Density-matrix conditions for a 12-site piece of the triangular lattice in the attractive Hubbard model

The sites, with one orbital each, lie on a triangular grid:

   1
 2   3   4       5   6
       7   8   9  10
        11  12

The 19 nearest-neighbour bonds are 1–2–3–4, 5–6, 7–8–9–10, 11–12, 1–3, 3–7, 4–7, 4–8, 5–9, 5–10, 6–10, 7–11, 8–11, 8–12 and 9–12. The Hamiltonian is H = −t Σ hᵢⱼ + Σ εᵢnᵢ + U Σ nᵢ↑nᵢ↓, where hᵢⱼ = Σσ (c†ᵢσ cⱼσ + h.c.) hops along a bond. Here t = −1 and U = −4, so energies are in units of |t|. The site energy εᵢ is 1 on site 6, and 0 elsewhere.

We bound E₀, the lowest energy of this finite lattice model with 11 electrons and any spin, by minimizing ⟨H⟩ under conditions that every two-electron density matrix obeys. The dual solutions are verified in interval arithmetic.

Bounds are rounded outwards (lower ones down, upper ones up). Gaps, gains and their percentages come from the printed numbers.

The one-electron levels are −2.094, −1.919, −1.344, −1 (three times), −0.444, 0.361, 1, 2.099, 2.792 and 3.549, so 11 free electrons leave an open shell, with five in the three orbitals at −1. The best determinant found gives E₀ ≤ −28.139 and a Lanczos vector of spin 1/2 over 731,808 determinants gives E₀ ≤ −29.429, a correlation energy of 1.290.

Averaged over spin rotations and the four permutations of the sites that preserve H, the one- and two-electron density matrices have 2967 distinct entries, which fix ⟨H⟩ and are tied by ⟨Σnᵢ⟩ = 11 and ⟨c†c(Σnᵢ − 11)⟩ = 0. Condition D asks for ⟨A†A⟩ ≥ 0 for every combination A of products cc, which gives blocks of 78 singlet and 66 triplet pairs. Alone, it lets all 55 electron pairs take the ground state of two electrons with the one-body terms divided by 10. That energy is at least −4.0350 for a singlet and −0.4014 for a triplet, so E₀ ≥ 55×(−4.0350) = −221.9250. This puts 4.55 electrons in one orbital.

Q does the same for c†c†, and G for c†c less a constant, with 144 charge and 144 spin operators. T1 and T2 ask for ⟨A†A + AA†⟩ ≥ 0 with A made of ccc or of c†cc, in which three-electron terms cancel. Here their terms lie on at most two sites or on one of the 30 connected triples. Symmetry splits the blocks further.

conditions | largest block | seconds | E₀ ≥ | gap/correlation energy
DQ | 57 | 11 | −220.657 | 14824%
DG | 102 | 14 | −30.869 | 112%
DQG | 102 | 13 | −30.833 | 109%
DQG + T1 | 139 | 21 | −30.788 | 105%
DQG + T2 terms within a bond | 102 | 15 | −30.826 | 108%
DQG + T2 terms on any two sites | 286 | 22 | −30.675 | 97%
DQG + T1 + T2 | 427 | 63 | −30.514 | 84%

The optima found violate the missing conditions by these lowest eigenvalues, for A with a unit vector of coefficients over distinct products of spin orbitals.

optimum | Q (singlet, triplet) | G (charge, spin) | T1 (spin ½, 3/2) | T2 (spin ½, 3/2)
D | −2.2, −2.2 | −13, −20 | −2.9, −2.8 | −20, −20
DQ | imposed | −4.5, −4.5 | −0.50, −0.49 | −4.5, −4.5
DG | −0.13, −0.057 | imposed | −0.096, −0.036 | −0.092, −0.046
DQG | imposed | imposed | −0.047, −0.023 | −0.052, −0.037
DQG + T1 | imposed | imposed | imposed | −0.039, −0.029

A most violated T2 operator at the DQG optimum has 0.3%, 72.2% and 27.5% of its weight on one, two and three sites. Of the 0.319 that T1 and T2 gain together, T1 alone brings 14% and T2 within bonds 2%. Taking one block out of DQG lowers its unrounded bound by 189.538 for G's spin block, 0.153 for D's singlets, 0.063 for G's charge block, 0.027 for Q's singlets and 0.003 for D's triplets, and by under 0.001 for Q's triplets. Some of the uncertified optimal moments compare with the symmetry-averaged trial state's as follows.

moment | DQ | DQG | all five | trial state
⟨n₁⟩ | 0.959 | 0.859 | 0.892 | 0.367
⟨n₃⟩ | 0.920 | 1.202 | 1.186 | 1.252
⟨n₄⟩ | 0.954 | 0.849 | 0.817 | 0.805
⟨n₅⟩ | 0.957 | 1.103 | 1.112 | 1.335
⟨n₆⟩ | 0.613 | 0.073 | 0.073 | 0.116
⟨n₁↑n₁↓⟩ | 4.791 | 0.356 | 0.367 | 0.139
⟨n₃↑n₃↓⟩ | 4.585 | 0.494 | 0.471 | 0.499
⟨n₄↑n₄↓⟩ | 4.760 | 0.323 | 0.302 | 0.268
⟨n₅↑n₅↓⟩ | 4.770 | 0.466 | 0.466 | 0.536
⟨n₆↑n₆↓⟩ | 3.050 | 0.013 | 0.012 | 0.010
⟨h₁₂⟩ | −0.081 | −0.793 | −0.848 | −0.181
⟨h₁₃⟩ | −0.099 | −0.779 | −0.776 | −0.689
⟨h₃₄⟩ | −0.090 | −0.771 | −0.757 | −0.748
⟨h₃₇⟩ | −0.094 | −0.672 | −0.688 | −0.719
⟨h₄₇⟩ | −0.107 | −0.762 | −0.737 | −0.862
⟨S₁·S₂⟩ | −0.003 | −0.053 | −0.057 | −0.017
⟨S₁·S₃⟩ | −0.005 | −0.040 | −0.044 | −0.037
⟨S₃·S₄⟩ | −0.004 | −0.037 | −0.041 | −0.043
⟨S₃·S₇⟩ | −0.005 | −0.029 | −0.034 | −0.037
natural occupation 5 | 1.000 | 1.566 | 1.569 | 1.666
natural occupation 6 | 1.000 | 1.256 | 1.317 | 0.948
natural occupation 7 | 1.000 | 0.543 | 0.560 | 0.458

As U varies, the first three rungs give these lower bounds.

U | best determinant | trial spin | E₀ ≤ | DQ | DG | DQG | last gap/correlation energy
−4 | −28.139 | 1/2 | −29.429 | −220.657 | −30.869 | −30.833 | 109%
1 | −13.077 | 1/2 | −13.228 | −13.876 | −13.436 | −13.323 | 63%
2 | −10.574 | 1/2 | −11.127 | −12.819 | −11.695 | −11.514 | 70%
4 | −6.952 | 3/2 | −8.253 | −11.759 | −9.614 | −9.423 | 90%
8 | −4.318 | 1/2 | −5.679 | −10.897 | −7.859 | −7.653 | 145%
16 | −3.183 | 1/2 | −4.017 | −10.280 | −6.868 | −6.565 | 306%